A one-dimensional cluster ABC with contact forces

The real line holds one particle A of mass 2, one particle B of mass 4 and one particle C of mass 1. H = Σpᵢ²/2mᵢ + Σgᵢⱼδ(xᵢ − xⱼ) over three pairs (ħ = 1), where g(AB) = −1, g(AC) = −4 and g(BC) = 1. Is ABC stable, and where is the bottom E of its spectrum?

Decimal bounds, including those on the margin of stability, are rounded outwards (lower ones down, upper ones up). Percentages come from the printed bounds.

A pair of reduced mass μ has the cusp exp(−κ|x|), with κ = −μg: κ(AB) = 1 × 4/3 = 4/3, κ(AC) = 4 × 2/3 = 8/3 and κ(BC) = −1 × 4/5 = −4/5. So AB is bound at −½ × 4/3 × 1 = −2/3 and AC is bound at −½ × 8/3 × 4 = −16/3.

Hall–Post: the internal kinetic energy is the sum of the pairs' relative ones with weights (mᵢ + mⱼ)/7, and each weight divides that pair's energy. Dropping the BC repulsion leaves E ≥ −(2/3)/(6/7) − (16/3)/(3/7) = −119/9 ≥ −13.2223.

Barta: E is at least the least Hψ/ψ of any positive ψ. The product ψ of the three cusps cancels every δ, and decays in each gap at the rate a = Σκ of the pairs spanning it. With vᵢ = −∂ᵢ ln ψ/mᵢ, the three orderings up to reflection have
ordering | a | v | Hψ/ψ = −Σ½mv² | probability
ABC | 4, 28/15 | −2, 8/15, 28/15 | −4 − 128/225 − 392/225 = −284/45 | 1/12
ACB | 4, 8/15 | −2, 52/15, 2/15 | −4 − 1352/225 − 8/225 = −452/45 | 7/24
BAC | 8/15, 28/15 | −2/15, −2/3, 28/15 | −8/225 − 4/9 − 392/225 = −20/9 | 5/8
The least value, in ACB, proves E ≥ −452/45 ≥ −10.0445. The probabilities go as 1/Πa, and averaging gives E ≤ −218/45 ≤ −4.8444.

The v need not be a gradient. Squaring ∂ᵢ + mᵢvᵢ proves E ≥ −max Σ½mv² whenever the separation speeds of two neighbours, before and after their exchange, add up to at least −2g: 2 for AB, 8 for AC and −2 for BC. The optimum rounds to this, with v reversed and negated in mirror images.
ordering | v | Σ½mv²
ABC | −1.97, 0.68, 1.19 | 5.51375
ACB | −1.47, 2.59, 0.08 | 5.52775
BAC | −0.28, −0.93, 3.01 | 5.55175
In ACB, for instance, AC has 4.06 + 3.94 = 8 with CAB and CB has −2.51 + 0.51 = −2 with ABC. Hence E ≥ −5.55175.

For an upper bound, let the rate in a gap depend freely on the two groups that it separates: a = 2.7 for A–BC, 0.072 for B–AC and 2.7 for C–AB.
ordering | probability | v | Σ½mv² | contacts Σga
ABC | 0.0132 | −1.35, 0, 2.7 | 5.468 | −2.7 + 2.7 = 0
ACB | 0.4934 | −1.35, 2.628, 0.018 | 5.276 | −10.8 + 0.072 = −10.728
BAC | 0.4934 | −0.018, −1.314, 2.7 | 5.372 | −0.072 − 10.8 = −10.872
The unrounded entries give E ≤ −5.3317, and sums of 3, 8 and 24 such functions give −5.3392, −5.3754 and −5.3831 (0.63 s).

Against E ≤ −5.3831, relative gaps are 146% for Hall–Post, 87% for Barta and 2.8% for the unrounded v, whose bound is −5.5364 (8 ms). Dropping the BC repulsion lowers that to −6.160. Uncertified, the optimum's multipliers (and the trial state) give probability 0.433 (0.488) to BAC, 0.443 (0.438) to ACB and 0.124 (0.074) to ABC, while ⟨δ⟩ is 0.98 (0.52) for AB, 2.60 (2.64) for AC and 0.30 (0.32) for BC.

Thresholds are −16/3 for B + AC, −2/3 for C + AB and 0 for A + BC. So ABC is stable, by at least 0.0497 and at most 0.2031, against B + AC.